Is there a bond in the 1sσ state of OH⁸⁺?

An electron in ℝ³ has H = −½Δ − 8/r_A − 1/r_B in atomic units, with A and B fixed R apart. In ξ = (r_A+r_B)/R and η = (r_B−r_A)/R, the level that becomes 1s in the united atom, 1sσ, has axial angular momentum m = 0, no node in ξ and no node in η. With its energy E(R), does W = E + 8/R have a well, or dip under its limit at infinite R?

Bounds are rounded outwards (lower ones down, upper ones up), with R²E rounded down, distances after "good to" up and chords' coefficients to the nearest. The percentage and the limit on t come from the printed numbers, and are rounded down.

At large R, 1sσ becomes A's n = 1 parabolic state with n₁ = 0, n₂ = 0, at −32. There W ≈ −32 + 7/R (uncertified), which repels at long range through the charges 1 and 7 of the fragments.

With E = −2p²/R², 2r_Ar_B(H−E) is the sum of X = −∂(ξ²−1)∂ + p²(ξ²−1) − 9Rξ on ξ > 1 and Y = −∂(1−η²)∂ + p²(1−η²) − 7Rη on |η| < 1. X's lowest eigenvalue α and Y's lowest β grow with p and cancel at the level, so 1sσ lies above a trial energy exactly when α + β > 0 there. On Laguerre and Legendre series, X and Y are diagonal plus a sum of squares. Dropping the squares beyond a cut gives exact floors under α and β, and zeroing the coefficients beyond it gives ceilings. At R = 2.5, cuts at N Laguerre and L Legendre terms give:
N | L | W ≥ | W ≤ | above −32?
2 | 2 | −113.09 | −9.26 | undecided
2 | 4 | −81.00 | −20.38 | undecided
2 | 6 | −44.88 | −26.99 | undecided
2 | 8 | −30.74 | −28.94 | yes
2 | 10 | −29.29 | −29.18 | yes
2 | 12 | −29.21 | −29.19 | yes

By the virial theorem the product RE falls as R grows, with slope −⟨−½Δ⟩. So a floor under E at R keeps W ≥ −32 inwards as far as (RE + 8)/(−32). From R = 2.5:
E(2.5) ≥ −32.5, so RW ≥ 2.5×(−32.5) + 8 = −73.25, good to 2.29.
E(2.29) ≥ −32.5, so RW ≥ 2.29×(−32.5) + 8 = −66.425, good to 2.08.
E(2.08) ≥ −32.5, so RW ≥ 2.08×(−32.5) + 8 = −59.6, good to 1.87.
E(1.87) ≥ −32.6, so RW ≥ 1.87×(−32.6) + 8 = −52.962, good to 1.66.
E(1.66) ≥ −32.7, so RW ≥ 1.66×(−32.7) + 8 = −46.282, good to 1.45.
E(1.45) ≥ −32.7, so RW ≥ 1.45×(−32.7) + 8 = −39.415, good to 1.24.
E(1.24) ≥ −32.9, so RW ≥ 1.24×(−32.9) + 8 = −32.796, good to 1.03.
E(1.03) ≥ −33, so RW ≥ 1.03×(−33) + 8 = −25.99, good to 0.82.
E(0.82) ≥ −33.3, so RW ≥ 0.82×(−33.3) + 8 = −19.306, good to 0.61.
E(0.61) ≥ −33.7, so RW ≥ 0.61×(−33.7) + 8 = −12.557, good to 0.4.
E(0.4) ≥ −34.6, so RW ≥ 0.4×(−34.6) + 8 = −5.84, good to 0.19.
E(0.19) ≥ −36.8, so RW ≥ 0.19×(−36.8) + 8 = 1.008, which isn't negative.
These 12 steps (40 ms) prove W ≥ −32 for all R ≤ 2.5. They exclude neither a well above −32 nor one beyond 2.5. The 7/R alone would allow steps of 7/32 ≈ 0.219; the first is 0.21, and the shortest but the last 0.21.

As the lowest level of its symmetry, 1sσ also has a concave R²E, since in lengths scaled by R it is the minimum of expectation values that are linear in R. So its chords are floors, and 5 of them (with coefficients shown rounded) do the same work:
0 to 0.2: R²E from 0 to −1.47, so W ≥ 0.65/R ≥ 3.250
0.2 to 0.5: R²E from −1.47 to −8.51, so W ≥ 3.22333/R² − 15.4667/R ≥ −18.554
0.5 to 1: R²E from −8.51 to −33.01, so W ≥ 15.99/R² − 41/R ≥ −26.283
1 to 1.5: R²E from −33.01 to −73.51, so W ≥ 47.99/R² − 73/R ≥ −27.761
1.5 to 2.5: R²E from −73.51 to −202.51, so W ≥ 119.99/R² − 121/R ≥ −30.505

At R = 2.5, E ≤ −32.400 lies at least 0.4 under −32, which is at least 12.5% of the repulsion 8/2.5. Multiplying both charges by t and dividing R by t multiplies E by t² and the repulsion by t³, so 1sσ would dip under its limit for t < 0.125.